7 repelling beads joined by 11 springs

Classical beads a to g move in three dimensions. Each of the springs ab, ad, ae, bc, bg, cd, ce, de, df, ef, fg has the energy r²/2, and each of the 21 pairs of beads adds −ln r, r being their distance. Springs can cross. Enclose the lowest energy E₀.

Bounds are rounded outwards (lower ones down, upper ones up), the best c down, and energies in other dimensions up. Unless stated otherwise, gaps come from the printed bounds.

For any w > 0, −ln r ≥ m(w) − wr²/2 with m = (1 + ln w)/2, and equality at w = 1/r². Giving each pair a weight w leaves Σ m(w) plus a quadratic form in the positions, with the matrix Ω = L − L(w), where L is the springs' graph Laplacian and L(w) that of the weights. So Ω ⪰ 0 proves E₀ ≥ Σ m(w).

Equal weights. The degrees are 3, 3, 3, 4, 4, 3, 2, and det(λ − L) = λ(λ − 3)(λ − 5)(λ² − 6λ + 7)(λ² − 8λ + 13). Its lowest nonzero root, 1.5858, must cover the eigenvalue 7w of L(w), so w = 0.2265 (rounded down) and E₀ ≥ −5.10.

Paths. There are 11, 10 pairs at graph distances D = 1, 2. Try w = c/D². By Cauchy–Schwarz a pair's r² is at most D times the sum of r² along a shortest path, so it loads each spring there by c/D, shared equally among such paths. The loads, divided by c, are
bg fg: 1 + 3/2 = 2.5
ab bc: 1 + (7/3)/2 = 2.1667
df ef: 1 + 2/2 = 2
ad ae cd ce: 1 + (4/3)/2 = 1.6667
de: 1
Loads up to 1 keep Ω ⪰ 0, so c ≈ 0.4000. The unrounded c gives m ≈ 0.0419, −0.6513 and E₀ ≥ −6.06. Testing Ω directly allows c = 0.5395, for −2.92.

Free weights. E is convex in the Gram matrix of the beads, so its minimum in 6 dimensions is easy to find, and its unrounded distances give the best w, here rounded down.
pairs | D | r | w | m | r in 3D
ab bc | 1 | 1.516 | 0.435 | 0.0838 | 1.49
ad ae cd ce | 1 | 1.272 | 0.617 | 0.2586 | 1.08–1.48
bg | 1 | 1.595 | 0.393 | 0.0330 | 1.61
de | 1 | 0.833 | 1.44 | 0.6823 | 0.75
df ef | 1 | 1.441 | 0.481 | 0.1341 | 1.43
fg | 1 | 1.595 | 0.393 | 0.0330 | 1.60
ac | 2 | 1.454 | 0.472 | 0.1246 | 1.35
af cf | 2 | 2.068 | 0.233 | −0.2284 | 2.11
ag cg | 2 | 2.588 | 0.149 | −0.4519 | 2.58
bd be | 2 | 2.004 | 0.249 | −0.1952 | 2.05
bf | 2 | 2.049 | 0.238 | −0.2177 | 2.10
dg eg | 2 | 2.565 | 0.152 | −0.4419 | 2.56
Ω has the diagonal 0.477, 1.001, 0.477, 0.444, 0.444, 0.941, 0.612, and exact elimination finds only the positive pivots 0.477, 0.332, 0.01, 0.004, 0.004, 0.002. So E₀ ≥ −0.51. Weights of 14 digits (<0.01 s) give −0.50, and with the best of 150 descents in 3D,
−0.50 ≤ E₀ ≤ −0.37.

Relative to the spring energy, which the virial theorem fixes at 10.5, the gap is 45% with equal weights, 54% with paths, 24% with the best c and 1.2% with free weights. The relaxed optimum spans 4 dimensions (numerically), with Σx² = 5.65, 3.01, 1.06, 0.347 along its principal axes. The trial has Σx² = 5.66, 3.29, 1.20. Of the gap, from unrounded values, 2.7% is the quadratic form Ω, and the tangents lose 97.3%, led by the rows of ad (82.6%), de (8.0%) and ac (4.1%). The best energies found in 1D (3.45) and in 2D (0.18) obey the same bound.